The first electron miniband of an InAs/InP superlattice with five layers in 17.5 nm

At zero in-plane momentum, an electron's envelope u(z) has H = −(d/dz) p (d/dz) + V, with p = (38.1/m) meV nm² for a relative mass m. These model layers repeat without end:

layer | material | d (nm) | V (meV) | m
1 | InP | 2.5 | 600 | 0.08
2 | InAs | 5 | 0 | 0.023
3 | InP | 3 | 600 | 0.08
4 | InAs | 4 | 0 | 0.023
5 | InAs0.5P0.5 | 3 | 300 | 0.05

Enclose miniband 1 for all Bloch vectors, in meV.

All bounds are rounded outwards (lower ones down, upper ones up). Widths, gaps and percentages come from the printed bounds.

A free (Neumann) cut lets u jump, so it can only lower the levels. A hard (Dirichlet) one forces u = 0, and can only raise them. Neither leaves any dependence on the Bloch vector. Cutting all five interfaces leaves boxes with levels V + p(jπ/d)², from j = 0 if free and j = 1 if hard. Here p ≈ 476, 1657, 476, 1657, 762 and pπ²/d² ≈ 752, 654, 522, 1022, 836. Rounded outwards, the free levels start 0, 0 and the hard ones 654, 1022.

Cutting through the middles of layers 1 and 3 leaves two wells.

between layers | lowest free levels ≥ | lowest hard levels ≤
1 and 3 | 135.2, 625.0 | 165.4, 830.1
3 and 1 | 159.9 | 174.6

Sorted, these put miniband 1 in [135.2, 165.4] and miniband 2 above 159.9, which doesn't separate them.

Each level is certified by a count. A layer's solution with end values u and w gives ⟨H − E⟩ = a(u² + w²) − 2buw, where q = √(|E − V|/p), a = pq cot qd and b = pq/sin qd (hyperbolic if E < V). Adding these forms gives an exact Schur complement, a cyclic matrix in which neighbouring interfaces couple by −b (the last by +b if u is antiperiodic). So the levels below E number Σ ⌊qd/π⌋, over layers with E > V, plus that matrix's negative pivots (Wittrick–Williams).

By Floquet theory the bottom of miniband 1 is the first periodic level. At E = 145.9, with p and q unrounded in the later columns:

layer | E − V | q | qd | a | b
1 | −454.1 | 0.9765 | 2.441 | 472.15 | 81.59
2 | 145.9 | 0.2968 | 1.484 | 42.84 | 493.48
3 | −454.1 | 0.9765 | 2.929 | 467.71 | 49.84
4 | 145.9 | 0.2968 | 1.187 | 198.47 | 530.17
5 | −154.1 | 0.4497 | 1.349 | 392.14 | 190.67

From the interface before layer 1, the diagonal is 864.29, 514.99, 510.55, 666.18, 590.61 and the corner entry −190.67. These rounded entries have pivots 864, 507, 30.5, 585, 3.9, of the same signs as the exact ones, so the count is 0 + 0 = 0 and the bottom is above 145.9.

The top of miniband 1 is the first antiperiodic level. At E = 148.5:

layer | E − V | q | qd | a | b
1 | −451.5 | 0.9737 | 2.434 | 470.893 | 81.937
2 | 148.5 | 0.2994 | 1.497 | 36.646 | 497.329
3 | −451.5 | 0.9737 | 2.921 | 466.410 | 50.114
4 | 148.5 | 0.2994 | 1.198 | 194.177 | 532.633
5 | −151.5 | 0.4459 | 1.338 | 390.040 | 191.543

From the interface before layer 1, the diagonal is 860.933, 507.539, 503.056, 660.587, 584.217 and the corner entry 191.543. These rounded entries have pivots 861, 500, 8.1, 352, −3.1, of the same signs as the exact ones, so the count is 0 + 1 = 1 and the top is below 148.5.

Bisecting on the same count gives the levels for each choice of cut:

cut at | bottom ≥ | top ≤ | excess over the last row's width | time
every interface | 0 | 654 | 2.6×10⁴% | –
every barrier | 135.2 | 165.4 | 1103% | 83 ms
middle of layer 1 only | 139.2 | 155.8 | 561% | 38 ms on average
middle of layer 2 only | 145.5 | 167.0 | 757% | –
middle of layer 3 only | 143.2 | 154.7 | 358% | –
middle of layer 4 only | 145.50 | 149.16 | 46% | –
middle of layer 5 only | 138.83 | 148.62 | 290% | –
no cut | 145.98 | 148.49 | – | 33 ms

The free cut in layer 1 loses about 6.8 at the bottom. Adding γu² just after it and subtracting γu² just before it changes nothing in the uncut crystal, but makes the bound 143.92 at γ = 190, 145.97 at γ = 370 and −545.86 at γ = 740 meV nm. These γ are chosen from the uncut crystal's edge state, as about half, once and twice its p(du/dz)/u ≈ 372 there.

With no cut, the bottom is also at most 145.99 and the top at least 148.48, so the width lies in [2.49, 2.51]. Miniband 2 starts in [167.64, 167.65], so the gap above lies in [19.15, 19.17].